A two-dimensional donor in a disc with a magnetic field: local-energy bounds

In effective atomic units, H = ½(−i∇ + A)² − 2/r acts in the 2D continuum region r < 1.5, with ψ = 0 at r = 1.5. The vector potential A_φ = r describes a uniform field B = 2. States go as e^(imφ). Bound E, the lowest level with m = −3, from both sides. Levels are counted within that sector.

Bounds, including intermediate ones, are rounded outwards (lower ones down, upper ones up). Gaps and shortfalls come from the printed numbers.

Here ½(m/r + A_φ)² = 4.5/r² − 3 + ½r². The terms −3 + ½r² are at least −3. Removing the wall at r = 1.5 lowers every level, to the Coulomb level n = 3 + 1/2 = 7/2, so E ≥ −2²/(2·3.5²) − 3 ≥ −3.164. A share 0.13 of the kinetic energy holds −2/r above its level n = 7/2, −(8/49)/0.13. The other 0.87 sees the empty cavity, whose lowest level exceeds 9.045, so E ≥ 0.87·9.045 − (8/49)/0.13 − 3 ≥ 3.613. The tangent 2/r ≤ (23/32)/r² + 32/23 turns the empty cavity's Bessel order 3 into 11/4. That function's first positive zero exceeds 6.073, so E ≥ 6.073²/4.5 − 32/23 − 3 ≥ 3.804.

Put r = 1.5x and write the radial function as r³ f(x). On 0 < x < 1,
  Hf = [−16x f″ − 112f′ − (96 + 216x − 81x³)f]/(72x).
The boundary condition is f(1) = 0. If f > 0 inside, E lies between the extremes of the local energy e = Hf/f (Barta). For e to stay finite, f needs f′(0) = −(6/7)f(0) (the cusp) and f″(1) = −7f′(1).

For f = a₀ + a₁x + a₂x² + a₃x³ that means 6a₀ + 7a₁ = 0, a₀ + a₁ + a₂ + a₃ = 0 and 7a₁ + 16a₂ + 27a₃ = 0, so f = 77 − 66x − 69x² + 58x³ = (1 − x)(77 + 11x − 58x²). Then e = (2456 + 1064x + 6255x² + 297x³ − 1566x⁴)/(1848 + 264x − 1392x²), which is least at x = 0 and greatest at x = 1, so 307/231 ≤ E ≤ 4253/360.

Degree 4 allows:
  f = (1 − x)(28 + 4x − 53x² + 27x³) = 28 − 24x − 57x² + 80x³ − 27x⁴,
  f′ = −24 − 114x + 240x² − 108x³,
  f″ = −114 + 480x − 324x²,
  72x·Hf = 10848x − 23904x² + 24180x³ − 16632x⁴ + 1215x⁵ + 6480x⁶ − 2187x⁷,
  e = (3616 − 4352x + 3708x² − 1836x³ − 1431x⁴ + 729x⁵)/(672 + 96x − 1272x² + 648x³).
Expand both polynomials in x^j(1 − x)^(5 − j):
j | numerator | denominator | ratio
0 | 3616 | 672 | 5.38
1 | 13728 | 3456 | 3.97
2 | 22460 | 5832 | 3.85
3 | 19336 | 4128 | 4.68
4 | 6693 | 1224 | 5.47
5 | 434 | 144 | 3.01
The denominators are positive, so f has no other zero and e is a weighted mean of the ratios. Rows 5 and 4 prove 3.01 ≤ E ≤ 5.47.

Degree 6 does better:
  f = (1 − x)(28 + 4x − 47x² + 2x³ + 32x⁴ − 13x⁵) = 28 − 24x − 51x² + 49x³ + 30x⁴ − 45x⁵ + 13x⁶,
  f′ = −24 − 102x + 147x² + 120x³ − 225x⁴ + 78x⁵,
  f″ = −102 + 294x + 360x² − 900x³ + 390x⁴,
  72x·Hf = 9312x − 11088x² − 10620x³ + 24192x⁴ − 21267x⁵ + 12441x⁶ − 378x⁷ − 3645x⁸ + 1053x⁹,
  e = (3104 − 592x − 4132x² + 3932x³ − 3157x⁴ + 990x⁵ + 864x⁶ − 351x⁷)/(672 + 96x − 1128x² + 48x³ + 768x⁴ − 312x⁵).
Expand both polynomials in x^j(1 − x)^(7 − j):
j | numerator | denominator | ratio
0 | 3104 | 672 | 4.619
1 | 21136 | 4800 | 4.403
2 | 57500 | 13560 | 4.240
3 | 83032 | 19368 | 4.287
4 | 68051 | 15120 | 4.501
5 | 30095 | 6552 | 4.593
6 | 6617 | 1512 | 4.376
7 | 658 | 144 | 4.569
Rows 2 and 0, rounded outwards, prove 4.240 ≤ E ≤ 4.620. Subdivision sharpens that to 4.346 ≤ E ≤ 4.620, with e least near x = 0.36.

The next level in the sector is Δ ≈ 11.6 higher. Polynomials fitted to flatten e about a numerical solution's energy, checked exactly, give:
degree | lower | upper | gap/Δ | seconds
5 | 3.99 | 4.86 | 0.075 | 0.008
7 | 4.418 | 4.456 | 0.0033 | 0.01
9 | 4.43724 | 4.43808 | 7.2e-5 | 0.02
11 | 4.437653 | 4.437667 | 1.2e-6 | 0.02
14 | 4.437660008 | 4.437660051 | 3.7e-9 | 0.03

At E ≈ 4.438 the eigenfunction's series begins 1 − 0.857x − 1.77x² + 1.46x³ + 1.39x⁴ − 1.12x⁵, and f/28 begins 1 − 0.857x − 1.82x² + 1.75x³ + 1.07x⁴ − 1.61x⁵. The printed f of degree 6 has ⟨r⟩ ≈ 0.9806, against 0.9791 for the eigenfunction (both uncertified). Its bounds are 0.024 Δ apart, while its mean energy is only 1.4e-5 Δ above E (from unrounded values). The comparison bounds fall short of the best upper bound by 0.66 Δ (free atom), 0.071 Δ (shared kinetic energy) and 0.055 Δ (inverse-square tangent).

The sector's lowest level of H + g/r is concave in g, with slope ⟨1/r⟩. Local-energy bounds put it above 4.54517 at g = 0.1, above 4.33002 at g = −0.1 and below 4.43767 at g = 0. The two chords give 1.0750 ≤ ⟨1/r⟩ ≤ 1.0765.